Chiral Rabi model with a Stark term: which of two sectors lies lower

A doublet (σz = ±1, σ₊ = σ₋† = |↑⟩⟨↓|) couples to untruncated oscillators a and b. In units of a's quantum,
H = a†a + 1.5b†b + 0.5σz − 0.1σz a†a + 0.8(aσ₊ + a†σ₋) + 0.8(b†σ₊ + bσ₋).
E₁ is the lowest energy among the states that H connects to |0,0,↓⟩ (no quanta in a, none in b), and E₂ the same for |0,0,↑⟩. Enclose E₂ − E₁.

Bounds are rounded outwards (lower ones down, upper ones up), and pivots are rounded down. Gaps come from the printed numbers.

First sector. aσ₊ annihilates |0,0,↓⟩, and b†σ₊ and a†σ₋ alternately generate |0,0,↓⟩, |0,1,↑⟩, |1,1,↓⟩, |1,2,↑⟩, |2,2,↓⟩, …. In this chain d(n) = ⟨n|H|n⟩ and β(n) = ⟨n−1|H|n⟩², counting sites from 0.
|j,j,↓⟩: d(2j) = j + 1.5j − 0.5 + 0.1j = 2.6j − 0.5, β(2j) = 0.64j.
|j,j+1,↑⟩: d(2j+1) = j + 1.5(j+1) + 0.5 − 0.1j = 2.4j + 2, β(2j+1) = 0.64(j+1).
Thus d = −0.5, 2, 2.1, 4.4, 4.7, 6.8, 7.3, 9.2, … and β = 0, 0.64, 0.64, 1.28, 1.28, 1.92, 1.92, 2.56, ….

Second sector. bσ₋ annihilates |0,0,↑⟩, and a†σ₋ and b†σ₊ alternately generate |0,0,↑⟩, |1,0,↓⟩, |1,1,↑⟩, |2,1,↓⟩, |2,2,↑⟩, ….
|j,j,↑⟩: d(2j) = j + 1.5j + 0.5 − 0.1j = 2.4j + 0.5, β(2j) = 0.64j.
|j+1,j,↓⟩: d(2j+1) = (j+1) + 1.5j − 0.5 + 0.1(j+1) = 2.6j + 0.6, β(2j+1) = 0.64(j+1).
Thus d = 0.5, 0.6, 2.9, 3.2, 5.3, 5.8, 7.7, 8.4, … and β = 0, 0.64, 0.64, 1.28, 1.28, 1.92, 1.92, 2.56, ….

In the first sector, ψ = (50, −16, 5, −1) has Σψ² = 2782 and Σdψ² = −1250 + 512 + 52.5 + 4.4 = −681.1, and the links subtract 2(800√0.64 + 80√0.64 + 5√1.28) ≥ 1419.3, so ⟨H⟩ ≤ (−681.1 − 1419.3)/2782 ≤ −0.754. For any weight q > 0, a link can lower the energy by at most qψ(n)² + (β/q)ψ(n−1)², by a completed square. So H ≥ diag R, with R(n) = d(n) − q(n) − β(n+1)/q(n+1) and q(0) = 0. In the second sector, q(2j) = 2j and q(2j+1) = 1.6(j+1) give
R(2j) = 2.4j + 0.5 − 2j − 0.4 = 0.4j + 0.1,
R(2j+1) = 2.6j + 0.6 − 1.6(j+1) − 0.32 = j − 1.32.
Beyond site 3, R(n) ≥ R(5) = 0.68 ≥ x = −0.365, so there the pivots of H − x, eliminated inwards by p(n) = d(n) − x − β(n+1)/p(n+1), are at least q(n). From q(4) = 4, rounding down:
p(3): 3.565 − 1.28/4 → 3.245
p(2): 3.265 − 1.28/3.245 → 2.87
p(1): 0.965 − 0.64/2.87 → 0.742
p(0): 0.865 − 0.64/0.742 → 0.002
All are positive, so E₂ ≥ −0.365 > −0.754 ≥ E₁.

Conversely, for E₂, ψ = (9, −10, 3, −1) has Σψ² = 191 and Σdψ² = 40.5 + 60 + 26.1 + 3.2 = 129.8, and the links subtract 2(90√0.64 + 30√0.64 + 3√1.28) ≥ 198.78, so ⟨H⟩ ≤ (129.8 − 198.78)/191 ≤ −0.361. For E₁, q(2j) = 2j and q(2j+1) = 2(j+1) give
R(2j) = 2.6j − 0.5 − 2j − 0.32 = 0.6j − 0.82,
R(2j+1) = 2.4j + 2 − 2(j+1) − 0.32 = 0.4j − 0.32.
Beyond site 3, R(n) ≥ R(4) = 0.38 ≥ x = −0.757, and from q(4) = 4:
p(3): 5.157 − 1.28/4 → 4.837
p(2): 2.857 − 1.28/4.837 → 2.592
p(1): 2.757 − 0.64/2.592 → 2.51
p(0): 0.257 − 0.64/2.51 → 0.002
Hence 0.389 ≤ E₂ − E₁ ≤ −0.361 + 0.757 = 0.396.

With more digits, and the two gaps' sum relative to the splitting of about 0.392:
last site kept | E₁ | E₂ | both gaps/splitting | decided | time
1 | [−0.763, −0.734] | [−0.42, −0.25] | 0.51 | yes | 5 ms
2 | [−0.7557, −0.7530] | [−0.365, −0.349] | 0.048 | yes | 6 ms
3 | [−0.75518, −0.75502] | [−0.3639, −0.3624] | 0.0042 | yes | 6 ms
4 | [−0.7551390, −0.7551321] | [−0.363525, −0.363445] | 2.2e-4 | yes | 6 ms
5 | [−0.75513771, −0.75513746] | [−0.3635091, −0.3635055] | 9.8e-6 | yes | 7 ms
So 0.3916283 ≤ E₂ − E₁ ≤ 0.3916323 from the last row, against 1 without the coupling. The last row's upper states have ⟨a†a⟩ ≈ 0.00920, ⟨b†b⟩ ≈ 0.101 and ⟨σz⟩ ≈ −0.816, against ⟨a†a⟩ ≈ 0.564, ⟨b†b⟩ ≈ 0.0447 and ⟨σz⟩ ≈ −0.038 (uncertified).

With the couplings scaled by λ:
λ | E₂ − E₁
0.25 | [0.853, 0.854]
0.5 | [0.683, 0.684]
0.75 | [0.528, 0.529]
1 | [0.391, 0.392]
1.25 | [0.271, 0.272]
1.5 | [0.167, 0.168]
2 | [0.00536, 0.00537]